Quantum bond vibrations in fluorenyl, C₁₃H₉

In a Su–Schrieffer–Heeger model without Coulomb terms, 13 π electrons in all, each of spin ½, move on 13 carbon atoms, bonded along 1–2–3–4–5–6–1, 4–13–8–9–10–11–12–13, 5–7–8. The one-electron matrix h has −t on each of the 15 bonds, and each t is the coordinate of its own untruncated oscillator, with the potential (t − 1)²/κ and the quantum ω. In units of an unstrained bond's hopping, κ = 0.8 and ω = 0.2. Enclose the ground energy E, counted from the free oscillators' zero-point energy.

Bounds are rounded outwards (lower ones down, upper ones up), and both terms of a bond's energy are rounded so as to lower it. The tables' gaps come from the printed numbers.

At t = 1, det(x + h) = (x − 1)(x + 1)(x² − 2)(x⁴ + x³ − 5x² − 3x + 4)(x⁵ − x⁴ − 6x³ + 4x² + 5x − 1). The occupied Hückel levels are −2.469, −1.891, −1.414, −1.293, −1.000, −0.705, −0.181, the last singly, which give −17.725. A Lewis structure that doubles 2–3, 4–13, 5–6, 7–8, 9–10, 11–12, at t = 1.8, gives E ≤ −6·2.8 = −16.8.

At any geometry the electrons' energy is at least −tr|X|, with X = h − μ, and tr|X| ≤ tr(A + XA⁻¹X)/2 for every matrix A > 0. That is quadratic in the t's, so H lies above a set of softened harmonic oscillators. For μ = 0 and a diagonal A, each atom adds −A/2. A bond gains −ct², with c the mean of 1/A on its two atoms, and its ground energy is −c/(1 − κc) + (ω/2)(√(1 − κc) − 1).
A = 2.3, as in McClelland's bound, gives E ≥ −13·1.15 − 15(0.6667 + 0.0193) = −25.24. Better, take A = 2.2 on the nine atoms with two bonds and 2.6 on the four atoms with three bonds:
six bonds of type 2–2: c = 5/11, 1 − κc = 7/11, energy −0.7143 − 0.0203
six bonds of type 2–3: c = 60/143, 1 − κc = 95/143, energy −0.6316 − 0.0185
three bonds of type 3–3: c = 5/13, 1 − κc = 9/13, energy −0.5556 − 0.0168
So E ≥ −(9·2.2 + 4·2.6)/2 − 6·0.7346 − 6·0.6501 − 3·0.5724 = −25.1254.

From above, relaxing the bonds to t = 1 + κp, with p the bond order, moves the levels to −3.56, −2.86, −2.10, −1.91, −1.49, −1.10, −0.25, at an elastic cost of 4.274. From the unrounded levels, that determinant gives E ≤ −21.991, and mixing in states with one phonon and one electron–hole pair gives E ≤ −22.101 (40 ms). The tables give upper minus lower bound relative to the upper bound's gain over Hückel, here 4.376. The choice A = |X|, with μ at the Fermi level, makes the inequality exact at one geometry, but here μ lies on the half-filled level, so |X| is singular. The first two rows are worked above, and the last bound is a separate certificate with a full matrix A.
A | E ≥ | gap
a number | −25.24 | 72%
by number of bonds | −25.1254 | 69%
optimized (30 ms) | −22.694 | 14%

The optimized A leaves frequencies of 0.38, 0.46, 0.57, 0.59, 0.61, 0.64, 0.69, 0.73, 0.73, 0.76, 0.78, 0.79, 0.79, 0.81, 0.83 times ω. Against the determinant it loses 0.703, 31% of that in the potential's minimum and 69% in zero-point energy, while the phonon admixture gains 0.110. Uncertified:
bonds | relaxed t | mean t in the lower bound
1–2, 10–11 | 1.51 | 1.49
1–6, 9–10 | 1.56 | 1.55
2–3, 11–12 | 1.52 | 1.53
3–4, 12–13 | 1.52 | 1.50
4–5, 8–13 | 1.41 | 1.40
4–13 | 1.29 | 1.30
5–6, 8–9 | 1.45 | 1.44
5–7, 7–8 | 1.43 | 1.43

one change | range of relaxed t | E ≥, optimized A | E ≤ | gap
ω = 0.03 | as above | −22.245 | −22.009 | 5.5%
ω = 0.3 | as above | −22.928 | −22.148 | 18%
ω = 0.5 | as above | −23.360 | −22.232 | 25%
ω = 1 | as above | −24.331 | −22.397 | 41%
κ = 0.1 | 1.04 to 1.07 | −18.420 | −18.276 | 26%
κ = 0.2 | 1.08 to 1.14 | −19.052 | −18.826 | 21%
κ = 0.3 | 1.12 to 1.21 | −19.671 | −19.374 | 18%
κ = 1.2 | 1.41 to 1.84 | −25.077 | −24.272 | 12%
κ = 1.5 | 1.49 to 2.06 | −26.859 | −25.898 | 12%